Moment hierarchy for the spin-3/2 Heisenberg model on a bond-depleted triangular lattice, J = (0.6, 1)

Spins 3/2 sit on an infinite triangular lattice with 1/4 of its bonds removed. Its 2D cell has four sites (A1 to A3, B), and A2(1,0) is A2 shifted by (1,0) cells. Each cell's nine bonds form two symmetry classes:
class 1, J₁ = 0.6: A1–A2, A1–A2(1,0), A1–A3, A1–A3(0,1), A2–A3, A2–A3(−1,1) (making a connected net)
class 2, J₂ = 1: A1–B(0,1), A2–B, A3–B(1,0) (making three-arm stars)
H = Σ J Sᵢ·Sⱼ counts each bond once, with ħ = 1. Bound the ground-state energy per site, e.

Bounds and proved ranges are rounded outwards (lower ends down, upper ends up), and a tiny safety margin can shift even round values. Gaps and percentages come from the printed numbers.

Let c₁, c₂ be the means of ⟨S·S⟩ over each class. Then e = 0.9 c₁ + 0.75 c₂. Adding angular momenta shows 3c₂ ≥ −33/4 on a three-arm star (B, A2, A1(0,−1), A3(−1,0)) and 3c₁ ≥ −21/4 on a triangle (A1, A2, A3). Multiplying by 0.25 and 0.3 and summing gives e ≥ −3.6375.

Any state bounds e from above. These repeat a unit along the given cell vectors, perhaps with commuting or disjoint gates on top, so that interval arithmetic can evaluate them on the infinite lattice.
optimized unit | repeated by | e ≤
twelve unentangled spins | (1,1) (1,−2) | −2.7 + 10⁻⁶
twelve spins with 27 commuting gates exp(−iθSᶻSᶻ), one a bond, in local axes | (1,1) (1,−2) | −3.0275
three 8-site clusters | (3,−3) (1,1) | −2.9912
three 8-site clusters joined by nine 2-site gates | (3,−3) (1,1) | −3.0297

The matrix ⟨P†Q⟩ over any list of operators is positive semidefinite in every state. A ground state averaged over symmetries keeps its energy, so entries can be equated under translations and 6 point operations, and many vanish or coincide by spin symmetries and time reversal. Optimizing over the remaining entries, or moments, is a semidefinite program, whose dual certificate is verified in interval arithmetic. Lists are centred on A1 and B, with 1 included, and reach is the sum of an operator's sites' distances from the centre, in bonds. For example, with A1, A2, B(0,1) as sites 0 to 2, the matrix's real part, summed over components, includes
P \ Q | S₀ | S₁ | S₂ | iS₀×S₁ | iS₀×S₂
S₀ | 15/4 | c₁ | c₂ | −c₁ | −c₂
S₁ | c₁ | 15/4 | ⟨S₁·S₂⟩ | c₁ | 0
S₂ | c₂ | ⟨S₁·S₂⟩ | 15/4 | 0 | c₂
iS₀×S₁ | −c₁ | c₁ | 0 | 225/16 − c₁ − ⟨(S₀·S₁)²⟩ | (15/4)⟨S₁·S₂⟩ − Re⟨(S₀·S₁)(S₀·S₂)⟩
iS₀×S₂ | −c₂ | 0 | c₂ | (15/4)⟨S₁·S₂⟩ − Re⟨(S₀·S₁)(S₀·S₂)⟩ | 225/16 − c₂ − ⟨(S₀·S₂)²⟩

rung | operators added (how many at each centre) | moments | e ≥ | relative gap to −3.0297 | uncertified c₁, c₂ | seconds
1 | Sᵢ to reach 1 (6+4) | 7 | −4.5001 | 49% | −1.88, −3.75 | <0.1
2 | Sᵢ to reach 3 (35+31) | 49 | −4.5001 | 49% | −1.88, −3.75 | <0.1
3 | Sᵢ·Sⱼ on bonds to reach 5 (50+42) | 188 | −4.5001 | 49% | −1.88, −3.75 | <0.1
4 | Sᵢ×Sⱼ on bonds to reach 5 (50+42) | 447 | −3.2878 | 8.5% | −1.38, −2.72 | 0.2
5 | rank-2 SᵢSⱼ on bonds to reach 5 (50+42) | 447 | −3.2878 | 8.5% | −1.38, −2.72 | 0.3
6 | products of spins two steps apart to reach 2 (57+36) | 1173 | −3.2395 | 6.9% | −1.38, −2.66 | 1
7 | three-spin products to reach 2 (40+12) | 1391 | −3.2228 | 6.4% | −1.35, −2.68 | 1
8 | Sᵢ to reach 4 (59+55); Sᵢ·Sⱼ on bonds to reach 6 (64+54); Sᵢ×Sⱼ on bonds to reach 6 (64+54); rank-2 SᵢSⱼ on bonds to reach 6 (64+54); products of spins two steps apart to reach 4 (204+162); three-spin products to reach 3 (96+60) | 4358 | −3.1976 | 5.5% | −1.33, −2.67 | 16
Rank 2 is the symmetric traceless part of the tensor product, and pairs two steps apart get all three products. Three-spin products live on connected triples, as Sᵢ(Sⱼ·Sₖ) and Sᵢ·(Sⱼ×Sₖ). The levels of a three-arm star require 3c₂ ≥ −8.25, but rungs 1, 2 and 3 have −11.25, −11.25 and −11.25. Rung 4 has −8.16.

Starting from rung 7's −3.2228, each group of operators is either dropped or extended by one shell, and the extensions' gains were used to choose rung 8:
operators | e ≥ if dropped | next reach (how many) | moments | e ≥ if extended
Sᵢ | −3.3126 | 4 (59+55) | 1778 | −3.2197
Sᵢ·Sⱼ on bonds | −3.2476 | 6 (64+54) | 1485 | −3.2225
Sᵢ×Sⱼ on bonds | −3.3260 | 6 (64+54) | 1579 | −3.2210
rank-2 SᵢSⱼ on bonds | −3.2228 | 6 (64+54) | 1673 | −3.2228
products of spins two steps apart | −3.2481 | 3 (99+54) | 1775 | −3.2190
three-spin products | −3.2395 | 3 (96+60) | 2119 | −3.2127
Dropping Sᵢ×Sⱼ on bonds costs most, 0.1032 or 53% of that rung's gap. Of the extensions that were run, that of three-spin products gains most, 0.0101 or 5.2% of that rung's gap.

Rung 8 raises the −3.6375 worked out above to −3.1976, with a separate certificate that isn't printed. So −3.1976 ≤ e ≤ −3.0297, which is 0.3297 to 0.4976 below the unentangled state's −2.7. Minimizing and maximizing a mean under rung 7 and e ≤ −3.0297 bounds it too.
symmetry-averaged mean | rung 8, uncertified | best trial state | proved range
c₁ | −1.330 | −1.137 | −1.460 to −1.074
c₂ | −2.668 | −2.676 | −2.751 to −2.288
S·S on A1–B(1,0) (2 steps) | 1.095 | not run | 0.126 to 1.826
S·S on A1–B (2 steps) | 0.936 | not run | −0.044 to 1.728
S·S on A1–A1(1,−1) (3 steps) | −1.067 | not run | −2.505 to 0.225
S·S on A1–A2(0,−1) (3 steps) | −0.801 | not run | ≥ −1.483
S·S on A1–B(2,−1) (4 steps) | 0.726 | not run | not run

At other values of J₁, rung 7 and a state with commuting gates, its repeating unit and angles chosen afresh for each row, give these bounds, beside the rung's uncertified means:
J₁ | e ≥ | e ≤ | relative gap | c₁ | c₂ | S·S on A1–B(1,0)
0 | −2.0626 | −1.9915 | 3.6% | −0.09 | −2.75 | 0.07
0.2 | −2.4295 | −2.3173 | 4.8% | −1.28 | −2.73 | 1.04
0.4 | −2.8210 | −2.6664 | 5.8% | −1.33 | −2.70 | 1.08
0.8 | −3.6307 | −3.3961 | 6.9% | −1.37 | −2.65 | 1.12
1 | −4.0432 | −3.7697 | 7.3% | −1.38 | −2.63 | 1.13
1.4 | −4.8781 | −4.5268 | 7.8% | −1.40 | −2.58 | 1.15